Particular solutions in a notched heptagon

The vertices are A(0, 0), B(10, 0), C(9, 6), D(7, 6), E(4, 7), F(3, 7) and G(0, 1), anticlockwise. Enclose the lowest eigenvalues of the continuum −∇² with hard walls.

Bounds are rounded outwards (lower ones down, upper ones up), and the relative error ε is rounded up.

In polar coordinates about a corner, with θ = 0 on the next side and continuous across the polygon, write [ν] = J_ν(0.626r) sin νθ. If ν is a multiple of 180°/angle, this vanishes on both adjacent sides. The sum u of the terms below solves −∇²u = 0.626²u exactly, and is fitted to be small on the walls. Every fit starts from an accurate finite-element estimate of the level.

corner | angle | terms | r, θ at (5.5, 3) | value there
A | 90° | 0.94[2] − 3.36[4] | 6.265, 28.6° | −0.52143
B | 80.54° | 3.17[2.235] | 5.408, 46.8° | 1.44556
C | 99.46° | 0.79[1.810] + 2.73[3.619] | 4.610, 40.6° | 0.63306
D | 198.43° | 1.09[0.907] + 0.57[1.814] − 1.79[2.721] − 1.99[3.628] | 3.354, 81.9° | 1.07805
E | 161.57° | −0.91[1.114] + 0.44[2.228] + 0.65[3.342] | 4.272, 110.6° | −0.51486
F | 116.57° | −0.23[1.544] − 2.25[3.088] | 4.717, 58.6° | −0.10288
G | 153.43° | −0.23[1.173] + 1.87[2.346] − 1.04[3.519] | 5.852, 110.0° | −1.01990

side | u at its midpoint, corner by corner | proved bound on its size along the side
AB | −0.3349 + 1.0406 − 0.0938 − 0.7160 + 0.0995 = −0.0046 | 0.0085
BC | −1.1744 − 0.2249 + 0.1600 + 0.9203 + 0.3090 = −0.0100 | 0.011
CD | −0.8345 + 0.4562 + 0.0417 + 0.3863 − 0.0547 = −0.0050 | 0.0057
DE | 0.3786 + 0.4252 − 0.1969 + 0.0542 − 0.6595 = 0.0016 | 0.013
EF | 1.3040 − 0.5022 − 0.5584 − 0.0327 − 0.1941 = 0.0166 | 0.018
FG | 0.5953 − 0.3630 + 0.9134 − 0.9228 − 0.2201 = 0.0028 | 0.0063
GA | −0.0815 + 0.1616 − 0.1931 + 0.2135 − 0.0929 = 0.0076 | 0.0079

On the disc of radius 3 about (5.5, 3), the angular mean of u is 0.9976 J₀(0.626r), whose square integrates to 0.9976²π×3²(J₀² + J₁²), with J₀ = 0.2946 and J₁ = 0.5816 at the rim. So ‖u‖ ≥ 3.45. Then ε = (wall maximum)√area/‖u‖ ≤ 0.018√53.5/3.45 ≤ 0.039, and Moler–Payne puts a level between 0.626²/(1 ± ε), in [0.377, 0.408]. It is λ₁, since finite elements prove λ₂ ≥ 0.824. Longer sums, with the wavenumber refitted, give:

terms | relative error ε | lower | upper | time
24 | 0.0021 | 0.3908 | 0.3925 | 0.5 s
32 | 0.00039 | 0.39149 | 0.39180 | 0.5 s
40 | 8.5×10⁻⁵ | 0.391612 | 0.391680 | 0.7 s
48 | 3.2×10⁻⁵ | 0.391633 | 0.391659 | 0.8 s

With one corner left out and all 40 terms placed at the others, ε is 0.028 without D (ν = 0.907), 0.0068 without E (ν = 1.114), 0.0045 without F (ν = 1.544), 0.0032 without G (ν = 1.173), 0.0012 without C (ν = 1.810), 0.00066 without B (ν = 2.235) and 0.00014 without A (ν = 2).

Higher levels are enclosed in the same way, and numbered by finite-element bounds on their neighbours.

level | the one before ≤ | the next ≥ | ε, 48 terms | enclosure
2 | 0.392 | 1.08 | 9.9×10⁻⁵ | 0.83176 to 0.83193
3 | 0.832 | 1.47 | 0.00012 | 1.09275 to 1.09303
4 | 1.10 | 1.59 | 0.00034 | 1.5000 to 1.5011